A moment hierarchy for Cr₈Cu as a ring of 9

Sites 1…8 are Cr³⁺ (s = 3/2); site 9 is Cu²⁺ (s = 1/2). H = Σ J Sᵢ·Sⱼ over 9 bonds (model values, cm⁻¹):
J = 20 on 1–9, 8–9
J = 12 on 1–2, 2–3, 3–4, 4–5, 5–6, 6–7, 7–8
It has 131,072 states and 2 site symmetries. Enclose its ground-state energy E₀.

Bounds are rounded outwards (lower ones down, upper ones up). Gaps and percentages come from the printed bounds.

Luttinger–Tisza. As a matrix, J + diag(μ) ⪰ 0 for μ = 19.5 on {1,8}, 22.8 on {2…7} and 80.9 on {9}. Then H + ½Σ μSᵢ² is a sum of squares, and E₀ ≥ −½Σ μ s(s+1) = −½(2×19.5×3.75 + 6×22.8×3.75 + 80.9×0.75) ≥ −359.97. With s² instead, unentangled states have ⟨H⟩ ≥ −207.89.

Or split H into solvable pieces and their symmetry images, and add up the minima. S(A) sums the spins on the sites A:
  6 S₁·S(2,9) ≥ −6×(3/2)×(2 + 1) = −27; likewise S₈·S(7,9)
  6 S₂·S(1,3) ≥ −6×(3/2)×(3 + 1) = −36; likewise S₇·S(6,8)
  6 S₃·S(2,4) ≥ −6×(3/2)×(3 + 1) = −36; likewise S₆·S(5,7)
  6 S₄·S(3,5) ≥ −6×(3/2)×(3 + 1) = −36; likewise S₅·S(4,6)
  14 S₉·S(1,8) ≥ −14×(1/2)×(3 + 1) = −28
Pairs in several pieces get their full J: 2×6 = 12 on 1–2, 2–3, 3–4, 4–5; 14 + 6 = 20 on 1–9 (and pairs equivalent by symmetry). So E₀ ≥ −2×27 − 2×36 − 2×36 − 2×36 − 28 = −298. Luttinger–Tisza's optimum would make 14 S₉·S(1,8) ≈ −42, below its minimum.

From above, couple spins of sizes a and b to c (a ⊗ b → c), step by step. In a coupled state Sᵢ acts as gᵢS(A) (projection theorem), with g = 1 at first. Joining A to B adds the energy K times the product S(A)·S(B), where K = Σ J gᵢgⱼ over the bonds between them:
  Align S(6,8) to 3: g = 1/2.
  S₁ with S₉, 3/2 ⊗ 1/2 → 1: product (2 − 3.75 − 0.75)/2 = −1.25, K = 20, energy −25; g scales by (3.75 − 1.25)/2 = 5/4 and −1/4.
  S(1,9) with S₂, 1 ⊗ 3/2 → 1/2: product (0.75 − 2 − 3.75)/2 = −2.5, K = 12×(5/4) = 15, energy −37.5; g scales by (2 − 2.5)/0.75 = −2/3 and 5/3.
  S(6,8) with S₇, 3 ⊗ 3/2 → 3/2: product (3.75 − 12 − 3.75)/2 = −6, K = 2×12×(1/2) = 12, energy −72; g scales by (12 − 6)/3.75 = 8/5 and −3/5.
  S(1,2,9) with S₃, 1/2 ⊗ 3/2 → 1: product (2 − 0.75 − 3.75)/2 = −1.25, K = 12×(5/3) = 20, energy −25; g scales by (0.75 − 1.25)/2 = −1/4 and 5/4.
  S₄ with S(6,7,8), 3/2 ⊗ 3/2 → 3: product (12 − 3.75 − 3.75)/2 = 2.25, K = 0, energy 0; g scales by 1/2 and 1/2.
  S(1,2,3,9) with S₅, 1 ⊗ 3/2 → 5/2: product (8.75 − 2 − 3.75)/2 = 1.5, K = 0, energy 0; g scales by (2 + 1.5)/8.75 = 2/5 and 3/5.
  S(1,2,3,5,9) with S(4,6,7,8), 5/2 ⊗ 3 → 1/2: product (0.75 − 8.75 − 12)/2 = −10, K = 12×(1/2)×(1/2) + 12×(1/2)×(3/5) + 12×(2/5)×(3/5) + 20×(−1/60)×(2/5) = 701/75, energy −1402/15.
So E₀ ≤ −2×25 − 37.5 − 72 − 1402/15 = −7589/30, with S = 1/2.

Matrix-product states of spin 1/2 keeping 10, 30 and 77 multiplets (0.9 s) certify E₀ ≤ −272.09, −272.22 and −272.22. From below, minimize ⟨H⟩ over moments that obey ⟨O†O⟩ ≥ 0 for O in a growing span of operators, and two commutator conditions that any ground state meets. Quadratics are Sᵢ·Sⱼ, Sᵢ×Sⱼ and the symmetric traceless tensors SᵢᵃSⱼᵇ (also with i = j). Gaps are relative to the best trial energy, −272.22:
  the identity and the 9 spins, which is Luttinger–Tisza with the best μ (20 moments, <0.1 s): E₀ ≥ −359.40, gap 32%
  + quadratics on the 9 bonds (113 moments, <0.1 s): E₀ ≥ −280.71, gap 3.1%
  + quadratics on 18 pairs within distance 2 (248 moments, 0.2 s): E₀ ≥ −278.56, gap 2.3%
  + quadratics on all 36 pairs (346 moments, 0.5 s): E₀ ≥ −275.34, gap 1.1%
  + ⟨[H, Sᵢ·Sⱼ×Sₖ]⟩ = 0 (346 moments, 0.5 s): E₀ ≥ −274.81, gap 0.95%
  + ⟨[O†, [H, O]]⟩ ≥ 0 (346 moments, 2 s): E₀ ≥ −274.47, gap 0.83%
  + Sᵢ(Sⱼ·Sₖ) and Sᵢ·Sⱼ×Sₖ on connected sites (735 moments, 2 s): E₀ ≥ −273.14, gap 0.34%
So −30.349 ≤ E₀/9 ≤ −30.246. Entanglement gains at least −207.89 + 272.22 = 64.33 cm⁻¹, and the enclosure's width, 0.92, is 1.4% of that.

The quadratics gain 84.06 in reaching −275.34. That bound falls to −279.50 (5% of the gain lost) without Sᵢ·Sⱼ, falls to −309.81 (41% of the gain lost) without Sᵢ×Sⱼ and falls to −275.52 (under 1% of the gain lost) without the tensors.

Uncertified mean ⟨Sᵢ·Sⱼ⟩ in the last relaxation (trial state in brackets), for 16 of the 36 pairs:
  distance 1: −3.03 (−3.06) on 2 pairs like 1–2, −0.88 (−0.86) on 2 pairs like 1–9, −2.64 (−2.59) on 2 pairs like 2–3, −2.91 (−2.95) on 2 pairs like 3–4, −2.67 (−2.61) on 4–5
  distance 2: 1.73 (1.71) on 2 pairs like 1–3, 0.93 (0.83) on 1–8
  distance 3: −1.34 (−1.40) on 2 pairs like 1–4
  distance 4: 0.60 (0.61) on 2 pairs like 1–5
The pieces' gap of 9.5% arises as the trial state's unrounded correlations give 6 S₁·S(2,9) ≈ −23.5 against −27, 6 S₂·S(1,3) ≈ −33.9 against −36, 6 S₃·S(2,4) ≈ −33.2 against −36, 6 S₄·S(3,5) ≈ −33.4 against −36 and 14 S₉·S(1,8) ≈ −24.1 against −28.

With ⟨H⟩ at most the trial energy, quadratics and commutators certify that in any ground state ⟨Sᵢ·Sⱼ⟩, averaged over the 2 pairs like 1–9, is in [−0.95, −0.75], out of [−1.25, 0.75]. Likewise S(S+1) ≤ 3.2, so the total spin is 1/2.